The fourth gap of the optical lattice −4 cos 2x

An atom on the infinite line has H = −d²/dx² + V with V = −4 cos 2x, of period π, in recoil units. Bound the gap between bands 4 and 5.

Bounds are rounded outwards (lower ones down, upper ones up). Percentages, and bounds on the gap for this V, come from the printed numbers.

V is even, so by Floquet theory gap n lies between the levels aₙ and bₙ that grow out of cos nx and sin nx. Here they are a₄ and b₄, of period π. Adding the amplitudes gives V ≥ v = −4.

a₄ is the third level among 1, cos 2x, cos 4x, …, where
V × 1 = −4 cos 2x
V cos 2x = −2 − 2 cos 4x
V cos 4x = −2 cos 2x − 2 cos 6x
V cos 6x = −2 cos 4x − 2 cos 8x
Twice the mean of f(H − E)g, for f and g up to cos 6x, is the matrix

  [−2E, −4, 0, 0]
  [−4, 4 − E, −2, 0]
  [0, −2, 16 − E, −2]
  [0, 0, −2, 36 − E]

At E = 16.14203 its pivots in Gaussian elimination (exact in sign) are −32.3, −11.6, 0.201 and −0.000745. As three are negative, min–max gives a₄ < 16.14203. On the omitted waves H − E ≥ q² + v − E, where q ≥ 8 is the wave number. So the Schur complement is at least the matrix minus Σ uuᵀ/(q² + v − E), with u each wave's column of couplings. For the lower bound take E = 16.14112:

omitted | u | denominator
cos 8x | (0, 0, 0, −2) | 64 − 4 − 16.14112 = 43.85888

The entries that change are
(4, 4): 19.85888 − 4/43.85888 ≈ 19.767678

The pivots become −32.3, −11.6, 0.202 and 0.000981. As only two are negative, a₄ ≥ 16.14112.

b₄ is the second level among sin 2x, sin 4x, sin 6x, …, where
V sin 2x = −2 sin 4x
V sin 4x = −2 sin 2x − 2 sin 6x
V sin 6x = −2 sin 4x − 2 sin 8x
V sin 8x = −2 sin 6x − 2 sin 10x
Up to sin 8x the matrix is

  [4 − E, −2, 0, 0]
  [−2, 16 − E, −2, 0]
  [0, −2, 36 − E, −2]
  [0, 0, −2, 64 − E]

At E = 16.12769 its pivots are −12.1, 0.202, 0.0834 and −0.0715. As two are negative, b₄ < 16.12769. For the lower bound take E = 16.12768:

omitted | u | denominator
sin 10x | (0, 0, 0, −2) | 100 − 4 − 16.12768 = 79.87232

The entries that change are
(4, 4): 47.87232 − 4/79.87232 ≈ 47.822240

The pivots become −12.1, 0.202, 0.0844 and 0.455. As only one is negative, b₄ ≥ 16.12768.

So 0.01343 ≤ a₄ − b₄ ≤ 0.01435. With other numbers of waves in each sector:

waves | b₄ | a₄ | uncertainty/gap | time
3 | [16.12761, 16.12851] | [16.09, 16.34] | 1856% | 2 ms
4 | [16.12768791, 16.12768878] | [16.14112, 16.14203] | 6.7% | 2 ms
5 | [16.12768795, 16.12768796] | [16.14120374, 16.14120461] | 0.0065% | 2 ms
6 | [16.12768795, 16.12768796] | [16.14120378, 16.14120379] | 0.00015% | 2 ms

The gap therefore lies in [0.01351582, 0.01351584]. Against a₄ ≈ 16.1412038, the upper bound from four waves, 16.1420228, is 0.0008190 too high and the lower one, 16.1411296, is 0.0000742 too low. Aronszajn's projection of V − v on the same waves leaves it 0.0000351 too low.

Perturbatively, a₄ − b₄ is about twice the amplitude for scattering from wave number −4 to 4. Keeping only forward steps:
−4 → −2 → 0 → 2 → 4: (−2)×(−2)×(−2)×(−2)/(12×16×12) ≈ 0.00694
Twice that is about 0.0139, which is 1.03 times the true value.

Changing one amplitude:

amplitude of cos 2x | a₄ − b₄
−1 | [0.000054, 0.000055]
−2 | [0.000862, 0.000863]
−4 | [0.0135, 0.0136]
−8 | [0.197, 0.198]